Quantum bond vibrations in a C₂₅H₁₅⁺ skeleton with six six-membered rings

In a Su–Schrieffer–Heeger model without Coulomb terms, 24 π electrons in all, each of spin ½, move on 25 carbon atoms, bonded along 1–2–3–4–5–6–7–8–9–10–11–12–13–14–5, 1–25–24–23–3, 6–11, 7–23, 9–18–19–20–21–22–17–18, 10–15–16–17. The one-electron matrix h has −t on each of the 30 bonds, and each t is the coordinate of its own untruncated oscillator, with the potential (t − 1)²/κ and the quantum ω. In units of an unstrained bond's hopping, κ = 0.8 and ω = 0.1. Enclose the ground energy E, counted from the free oscillators' zero-point energy.

Bounds are rounded outwards (lower ones down, upper ones up), and both terms of a bond's energy are rounded so as to lower it. The tables' gaps come from the printed numbers.

At t = 1, det(x + h) = x(x − 1)(x + 1)(x² − 2)(x²⁰ − 27x¹⁸ + 307x¹⁶ − 1926x¹⁴ + 7343x¹² − 17675x¹⁰ + 27038x⁸ − 25796x⁶ + 14604x⁴ − 4409x² + 536). The occupied Hückel levels are −2.591, −2.321, −2.064, −1.784, −1.596, −1.414, −1.321, −1.177, −1.000, −0.889, −0.792, −0.598, which before rounding give −35.097. A Lewis structure that doubles 1–25, 3–4, 5–14, 6–11, 7–8, 9–10, 12–13, 15–16, 17–22, 18–19, 20–21, 23–24, at t = 1.8, gives E ≤ −12·2.8 = −33.6.

At any geometry the electrons' energy is at least −tr|X| − μ, with X = h − μ, and tr|X| ≤ tr(A + XA⁻¹X)/2 for every matrix A > 0. That is quadratic in the t's, so H lies above a set of softened harmonic oscillators. For μ = 0 and a diagonal A, each atom adds −A/2. A bond gains −ct², with c the mean of 1/A on its two atoms, and its ground energy is −c/(1 − κc) + (ω/2)(√(1 − κc) − 1).
A = 2.4, as in McClelland's bound, gives E ≥ −25·1.2 − 30(0.625 + 0.0092) = −49.026. Better, take A = 2.2 on the 15 atoms with two bonds and 2.6 on the ten atoms with three bonds:
nine bonds of type 2–2: c = 5/11, 1 − κc = 7/11, energy −0.7143 − 0.0102
twelve bonds of type 2–3: c = 60/143, 1 − κc = 95/143, energy −0.6316 − 0.0093
nine bonds of type 3–3: c = 5/13, 1 − κc = 9/13, energy −0.5556 − 0.0084
So E ≥ −(15·2.2 + 10·2.6)/2 − 9·0.7245 − 12·0.6409 − 9·0.564 = −48.7873.

From above, relaxing the bonds to t = 1 + κp, with p the bond order, moves the levels to −3.73, −3.38, −3.04, −2.65, −2.38, −2.12, −1.93, −1.73, −1.45, −1.38, −1.20, −0.95, at an elastic cost of 8.388. From the unrounded levels, that determinant gives E ≤ −43.466, and mixing in states with one phonon and one electron–hole pair gives E ≤ −43.574 (60 ms). The unrounded levels' HOMO–LUMO gap goes from 0.598 to 0.952. The tables give upper minus lower bound relative to the upper bound's gain over Hückel, here 8.477. The choice A = |X|, with μ at the Fermi level, makes the inequality exact at one geometry. At the relaxed one its diagonal is 2.04, 1.95, 2.33, 1.81, 2.33, 2.24, 2.27, 1.87, 2.28, 2.23, 2.29, 1.92, 2.06, 1.91, 1.99, 1.95, 2.31, 2.27, 1.99, 2.02, 2.04, 1.97, 2.24, 1.99, 2.01. The first two rows are worked above, and each later bound is a separate certificate with a full matrix A.
A | E ≥ | gap
a number | −49.026 | 64%
by number of bonds | −48.7873 | 61%
|X| with every t ≈ 1.47 | −44.128 | 6.5%
|X| at the relaxed geometry | −43.951 | 4.4%
optimized (0.1 s) | −43.929 | 4.2%

At the relaxed geometry the comparison potential touches the true one and is convex, so for classical nuclei that geometry is the global minimum (to 10⁻⁶ in energy). The optimized A leaves frequencies of 0.52 to 0.83 times ω. Against the determinant it loses 0.463, 3.0% of that in the potential's minimum and 97.0% in zero-point energy, while the phonon admixture gains 0.108. Uncertified:
bonds | Hückel p | relaxed t | mean t in the lower bound
1–2 | 0.71 | 1.59 | 1.58
1–25 | 0.62 | 1.47 | 1.47
2–3, 10–15 | 0.55 | 1.42 | 1.42
3–4 | 0.57 | 1.46 | 1.45
3–23 | 0.51 | 1.42 | 1.41
4–5 | 0.58 | 1.47 | 1.46
5–6 | 0.50 | 1.40 | 1.39
5–14 | 0.55 | 1.43 | 1.43
6–7 | 0.53 | 1.42 | 1.41
6–11 | 0.54 | 1.44 | 1.43
7–8 | 0.61 | 1.50 | 1.49
7–23, 9–18 | 0.46 | 1.35 | 1.35
8–9, 11–12 | 0.59 | 1.47 | 1.47
9–10 | 0.54 | 1.46 | 1.44
10–11 | 0.47 | 1.37 | 1.36
12–13 | 0.66 | 1.52 | 1.52
13–14 | 0.68 | 1.55 | 1.55
15–16 | 0.74 | 1.62 | 1.61
16–17 | 0.52 | 1.39 | 1.39
17–18 | 0.54 | 1.45 | 1.44
17–22 | 0.57 | 1.45 | 1.45
18–19 | 0.59 | 1.47 | 1.46
19–20 | 0.70 | 1.58 | 1.57
20–21 | 0.62 | 1.48 | 1.48
21–22 | 0.71 | 1.58 | 1.57
23–24 | 0.60 | 1.48 | 1.47
24–25 | 0.69 | 1.57 | 1.56

one change | range of relaxed t | E ≥, relaxed A | E ≥, optimized A | E ≤ | gap
ω = 0.03 | as above | −43.612 | −43.609 | −43.500 | 1.3%
ω = 0.3 | as above | −44.919 | −44.788 | −43.755 | 12%
ω = 0.5 | as above | −45.888 | −45.592 | −43.906 | 19%
ω = 1 | as above | −48.309 | −47.456 | −44.204 | 36%
κ = 0.1 | 1.05 to 1.07 | −36.213 | −36.212 | −36.159 | 5.0%
κ = 0.2 | 1.09 to 1.15 | −37.326 | −37.323 | −37.221 | 4.8%
κ = 0.3 | 1.13 to 1.23 | −38.435 | −38.430 | −38.281 | 4.7%
κ = 1.2 | 1.50 to 1.95 | −48.358 | −48.308 | −47.804 | 4.0%
κ = 1.5 | 1.61 to 2.21 | unstable | −51.594 | −50.979 | 3.9%